Freezing one spin at a time: a lower bound for a Möbius ladder with 5 rungs in the Hubbard model

The 10 sites have one orbital each, and the 15 bonds are 1–2–…–10, 1–6, 1–10, 2–7, 3–8, 4–9 and 5–10. The Hamiltonian is H = −t Σ hᵢⱼ + U Σ nᵢ↑nᵢ↓, where hᵢⱼ = Σσ (c†ᵢσ cⱼσ + h.c.) hops along a bond. Here t = 1 and U = 4, so energies are in units of t.

We bound E₀, the lowest energy of this finite lattice model with six electrons, from below using only 10×10 matrices.

Bounds are rounded outwards (lower ones down, upper ones up, after a tiny safety margin that can shift even round values), unless marked “about”. Gaps and percentages come from the printed numbers.

The one-electron levels are ±3, ±1.618 (twice) and ±0.618 (twice), so six free electrons close a shell below a gap of 1.000. Minimizing the one-body part and the interaction separately gives about −12.47. From above, the best determinant found, which breaks spin symmetry with |n↑ − n↓| up to 0.41, gives −9.034 and a Lanczos vector of spin 0 over 14,400 determinants gives E₀ ≤ −10.190, a correlation energy of 1.156.

Every multiplet has a state with three electrons of each spin. Write H = H↑ + H↓, where H↑ has the up spins' one-body terms and half of the interaction. The down electrons don't move in H↑ (a Falicov–Kimball model), so its minimum is found by freezing them on three sites, raising those by 2, and filling the lowest three levels. H↓ has the same minimum. There are 120 patterns, in 8 symmetry classes, and all were bounded in interval arithmetic in <0.01 s. A bond is cut if just one of its ends holds a frozen electron.

frozen on | equivalent patterns | bonds cut | moving electrons there | energy ≥
{1, 2, 3} | 10 | 5 | 0.23 | −5.2563
{1, 2, 4} | 20 | 7 | 0.24 | −5.2531
{1, 4, 7} | 10 | 9 | 0.29 | −5.1728
{1, 2, 5} | 20 | 7 | 0.31 | −5.1436
{1, 3, 6} | 20 | 7 | 0.32 | −5.0814
{1, 3, 5} | 10 | 9 | 0.39 | −5.0380
{1, 3, 7} | 10 | 9 | 0.40 | −5.0174
{1, 2, 6} | 20 | 5 | 0.34 | −5.0121

With {1, 2, 3} frozen, the filled levels are −2.665, −1.363 and −1.228, and the next is −0.360. No pattern cuts fewer than its five bonds. Before rounding, the filled levels add up to the table's first energy, so E₀ ≥ 2×(−5.2563) = −10.5126. That closes 86% of the distance from −12.47 to the upper bound and leaves 28% of the correlation energy. A term Σ wᵢ(nᵢ↑ − nᵢ↓) can be moved from one half to the other, but all sites are equivalent and the bound is concave in w, so that gains nothing. For other U and electron numbers N the same steps give:

U | N | a lowest pattern at w = 0 | bonds cut | E₀ ≥ | E₀ ≤ (determinant)
−4 | 6 | {1, 4, 7} | 9 | −18.506 | −16.548
0.5 | 6 | {1, 2, 4} | 7 | −12.057 | −12.022
2 | 6 | {1, 2, 4} | 7 | −11.167 | −10.672
8 | 6 | {1, 2, 3} | 5 | −9.947 | −7.430
16 | 6 | {1, 2, 3} | 5 | −9.570 | −6.854
4 | 2 | {1} | 3 | −5.769 | −5.599
4 | 4 | {1, 6} | 4 | −8.819 | −8.036
4 | 8 | {1, 2, 3, 5} | 8 | −10.027 | −7.841
4 | 10 | {1, 3, 5, 7, 9} | 15 | −8.636 | −6.403
4 | 12 | {1, 2, 3, 4, 5, 7} | 8 | −2.027 | 0.159